A particle in a convex hexagon

The vertices are A(0, 0), B(4, 0), C(5, 1), D(6, 3), E(2, 3) and F(0, 2). Bound the lowest eigenvalue λ of the continuum −∇² with hard walls.

Bounds are rounded outwards (lower ones down, upper ones up), and mean energies are rounded up. Gaps and errors come from the printed bounds.

Each side has a linear function d that vanishes on it, and a point's distance from it is d/|∇d|.

side | function | length | value at (5/2, 3/2) | length/distance
AB | d₁ = y | 4 | 3/2 | 8/3
BC | d₂ = y + 4 − x | √2 | 3 | 2/3
CD | d₃ = y + 9 − 2x | √5 | 11/2 | 10/11
DE | d₄ = 3 − y | 4 | 3/2 | 8/3
EF | d₅ = x + 4 − 2y | √5 | 7/2 | 10/7
FA | d₆ = x | 2 | 5/2 | 4/5

The area is S = 14.5, the perimeter P = 15.886, and the last column adds up to Q = 9.1377. As d₁ + d₄ = 3, the inradius is R ≤ 3/(1 + 1) ≤ 1.500. With j = 2.4048255… the first zero of J₀, the classical inequalities for convex regions give:

name | inequality | bound
Hersch | λ ≥ (π/2R)² | 1.096
Makai | λ ≥ (πP/4S)² | 0.7404
Faber–Krahn | λ ≥ πj²/S | 1.252
Pólya–Szegő | λ ≤ j²Q/2S | 1.823
Pólya | λ ≤ (πP/2S)² | 2.962

Next, |∇ψ|² = (1/10)(∂xψ + 3∂yψ)² + (1/10)(3∂xψ − ∂yψ)². The longest chords in these directions are 1×(1, 3) (between E and (1, 0)) and (3/2)×(3, −1) (between F and (9/2, 1/2)). On a chord t×v, the squared derivative along v costs at least π²/t², so λ ≥ π²(1/10 + 2/45) ≥ 1.425.

Barta's bound is the infimum of −∇²φ/φ for a positive φ. With φ = d₁^0.8 d₂^0.1 d₃^0.8 d₄^0.9 d₅^0.1 d₆^0.9 that ratio is

0.16/d₁² + 0.18/d₂² + 0.8/d₃² + 0.09/d₄² + 0.45/d₅² + 0.09/d₆² − 0.16/(d₁d₂) − 1.28/(d₁d₃) + 1.44/(d₁d₄) + 0.32/(d₁d₅) − 0.48/(d₂d₃) + 0.18/(d₂d₄) + 0.06/(d₂d₅) + 0.18/(d₂d₆) + 1.44/(d₃d₄) + 0.64/(d₃d₅) + 2.88/(d₃d₆) − 0.36/(d₄d₅) − 0.18/(d₅d₆).

Exact Bernstein coefficients on 21 triangles show it to be at least 1.07. At (2.7, 1.3), where d = (1.3, 2.6, 4.9, 1.7, 4.1, 2.7), it is 1.077. This bound is below Faber–Krahn's.

Crouzeix–Raviart elements prove λ₂ ≥ 2.80, so Temple's bound is mean − variance/(2.80 − mean). The trial states are d₁d₂d₃d₄d₅d₆ times a polynomial. The mean energy and variance below belong to the polynomial that is best for Temple, and Rayleigh's upper bound has its own.

degree | terms | mean | variance | Temple | Rayleigh | gap/Rayleigh | time
0 | 1 | 1.717 | 1.494 | 0.337 | 1.717 | 80% | 4 ms
1 | 3 | 1.763 | 1.402 | 0.411 | 1.712 | 76% | 5 ms
2 | 6 | 1.674 | 1.102 | 0.695 | 1.617 | 57% | 9 ms
4 | 15 | 1.751 | 0.8144 | 0.974 | 1.591 | 39% | 10 ms
6 | 28 | 1.763 | 0.692 | 1.095 | 1.582 | 31% | 20 ms
8 | 45 | 1.7459 | 0.6071 | 1.169 | 1.5785 | 26% | 40 ms

Lehmann–Goerisch with 666 quintic finite-element functions gives 1.575797 ≤ λ ≤ 1.575801. Measured from the latter, Temple's error at degree 8 is about 150 times Rayleigh's. At C, with 161.6°, ψ grows as r^1.11, but these polynomials as r².